LiBe⁶⁺ at a bond length of 10, lowest δ state: finding a lower bound with a short, complete proof

An electron moves around two fixed nuclei on the z axis: A, of charge 4, at z = −5, and B, of charge 3, at z = 5. Its distances are a from A and b from B. E is the lowest level with angular momentum 2 about the z axis. In atomic units, without the constant Coulomb energy between A and B,
  H = −∇²/2 + V, with V = −4/a − 3/b.
A large variational calculation gives a computed E, which guides the searches but is not used in the proofs. The task is to prove a lower bound without a basis set, and to find an upper bound.

Use the prolate spheroidal coordinates λ = (a + b)/10 and μ = (a − b)/10, and let p = λ² − μ², so that λ ≥ 1, −1 ≤ μ ≤ 1 and V = μ/(5p) − 7λ/(5p). The lowest state is unique and has no nodes beyond those that its symmetry forces, so it is χ times a function of λ and μ, where χ = (x + iy)². As ∇²χ = 0, ∇²(χf) = χΔf, where Δf = ∇²f + 2∇χ·∇f/χ. Then
  |∇λ|² = (λ² − 1)/(25p), |∇μ|² = (1 − μ²)/(25p), ∇λ·∇μ = 0, Δλ = 6λ/(25p), Δμ = −6μ/(25p).

The local energy of φ = χ exp(−S) is
  W = Hφ/φ = V + ΔS/2 − |∇S|²/2.
For any state ψ of this form, integration by parts gives ⟨ψ|H − W|ψ⟩ = ∫|∇ψ − ψ∇φ/φ|²/2 ≥ 0, so E ≥ inf W (Barta's inequality). Here S must be finite inside the region. It may have cusps, but no kink across a surface, which would add a delta function to W. To be checked by hand, the proof must be short, so allow at most 25 terms in the numerator of W minus a constant, as one fraction in λ and μ. Limits are for ε → 0⁺. Proved bounds are rounded outwards, the window comes from the printed bounds, and its percentage is rounded up.

A beam search adds simple terms to S one at a time, within that limit, with constants sized from the variational calculation. At each step it keeps up to three forms of S, judged by their gap to the computed E and the length of the numerator, and in all it tries about 110. The steps below retrace the start of the winning form, and show in hindsight that all but the last fall short of the final bound. Each new term is compared with others that are picked afterwards, from those that do clearly worse, or from the best few of those that are too long for the search.

Start with S = αλ + βμ, for which
  W = −α²(λ² − 1)/(50p) − β²(1 − μ²)/(50p) + (3α − 35)λ/(25p) + (5 − 3β)μ/(25p).
A search over simple configurations finds a few that bound inf W from above.
  At λ = 1 + ε, μ = 1 (at B), εW tends to C₁ = 3α/50 − 3β/50 − 3/5, which must not be negative.
  At λ = 1.2, μ = −1 (on the axis, 1.0 from A), W is W₁ = −α²/50 + 18α/55 + 3β/11 − 47/11.
So inf W ≤ W₁ + 50C₁/11 = −α²/50 + 3α/5 − 7 = −5/2 − (α − 15)²/50. Whatever the coefficients, that is at most −2.5.

Some candidates for a term γf, with all the coefficients optimized (computed):
  f | terms in the numerator | best γ | inf W
  μ² | 7 | −2.6 | −1.23
  μ⁴/λ² | 15 | −2.6 | −1.35
  μ²/λ | 13 | −3.5 | −1.27
Another candidate within the limit, 1/(2 − μ), does better at this step. But the winning form has f = μ², for which Δf = 2(1 − 7μ²)/(25p), so that S = αλ + βμ + γμ².
The winning form has two more terms, ln(0.3 + μ²) and ln(λ), which raise inf W to about −1.1864 (computed). But no short proof is found beyond this step, so stop here.
This step's optimum has α ≈ 7.08, β ≈ 2.11 and γ ≈ −2.57, and gives inf W ≈ −1.225. To leave room to round the coefficients, aim for E ≥ −1.23. The best bound proved along the way is E ≥ −1.196, with S = 7λ + 7μ/5 − 6μ²/5 − 9 ln(0.3 + μ²)/5, but its proof is not short enough to check by hand.

Round the coefficients to fractions one at a time, optimizing the rest again. Repeat with larger denominators, and keep the shortest proof found. With S = 7.125λ + 2μ − 2.625μ²,
  p(V + 1.23) = 123λ²/100 − 7λ/5 + μ/5 − 123μ²/100
  pΔS/2 = 171λ/200 − 21/200 − 6μ/25 + 147μ²/200
  p|∇S|²/2 = 3249(λ² − 1)/3200 + (1 − μ²)(2 − 5.25μ)²/50
The variables separate, as p(W + 1.23) = F + G with
  F = 3249/3200 − 109λ/200 + 687λ²/3200
  G = −37/200 + 19μ/50 − 773μ²/800 − 21μ³/50 + 441μ⁴/800
Numerically, F is lowest near λ = 1.27, at 0.6694, and G near μ = −0.80, at −0.6666. As p > 0, it is enough to prove F ≥ 0.668 and G ≥ −0.668.
Clearing the denominators of F,
  N = 16000(F − 0.668) = 5557 − 8720λ + 3435λ²
Put λ = 1 + w, with w ≥ 0. Then
  N = 272 − 1850w + 3435w²
Rounding each coefficient down gives N ≥ 2Q, where
  Q = 136 − 925w + 1715w²
    Its terms come closest to cancelling near w = 0.28, so try simple squares, including some that are small there, and choose among them by linear programming:
    = 34(2 − 7w)² + 27w + 49w²
Clearing the denominators of G,
  M = 4000(0.668 + G) = 1932 + 1520μ − 3865μ² − 1680μ³ + 2205μ⁴
Put μ = 2v − 1, with 0 ≤ v ≤ 1. Then
  M = 432 − 9220v + 57620v² − 84000v³ + 35280v⁴ = 370(1 − 11v + 10v²)² + 31(1 − 10v)²(1 − v) + 27(1 − 8v)²(1 − v²) + 4 + 3v + 29v² + 68v³ + 8v⁴
In the final forms, every term is a product of squares and of factors that are nonnegative in the allowed ranges, so W ≥ −1.23 everywhere, and E ≥ −1.23.

For an upper bound, try ψ = χP exp(−S), with S = αλ and P a polynomial. With the parameters optimized (computed), a constant polynomial gives −0.8864. Add up to three more terms, one at a time, for as long as each closes at least 5% of the gap to the computed E and leaves the working short.
For the first of them, 10 candidates are tried. The best, and a few of those that do clearly worse, would give:
  λ³: −0.8865
  μ: −0.9609
  λ: −0.8865
  μ³: −1.0262
Keep μ³.
The other nine are tried for the next term, and are listed in the same way:
  λ: −1.0262
  μ⁴: −1.1582
  λ²μ²: −1.1108
Keep μ⁴.
The other eight are tried for the next term. The best, μ, would give −1.1591, which gains too little, so it is not kept.

Take S = 7λ and P = 1 − 32μ³ + 44μ⁴. By the variational principle E ≤ ⟨WP² + |∇P|²/2⟩/⟨P²⟩, where ⟨X⟩ is the mean of X with weight |χ|² exp(−2S). Here
  W = V + ΔS/2 − |∇S|²/2 = (49 − 28λ + 10μ − 49λ²)/(50p)
  P² = 1 − 64μ³ + 88μ⁴ + 1024μ⁶ − 2816μ⁷ + 1936μ⁸
  |∇P|²/2 = 128(36μ⁴ − 132μ⁵ + 85μ⁶ + 132μ⁷ − 121μ⁸)/(25p)
The volume element times |χ|² is proportional to (1 − μ²)²(λ² − 1)²(λ² − μ²), with μ from −1 to 1 and λ from 1 to ∞. Every integrand is then a polynomial times exp(−kλ), and the integrals Aₙ of λⁿ exp(−kλ) obey Aₙ = A₀ + nAₙ₋₁/k.
With the exact means, ⟨P²⟩ ≈ 35.1830 and ⟨WP² + |∇P|²/2⟩ ≈ −40.6872, which proves E ≤ −1.1564.

Together, −1.23 ≤ E ≤ −1.1564, a window of 0.0736. The continuum for this symmetry starts at 0, so the state is bound, and the window is at most 6.4% of its binding energy.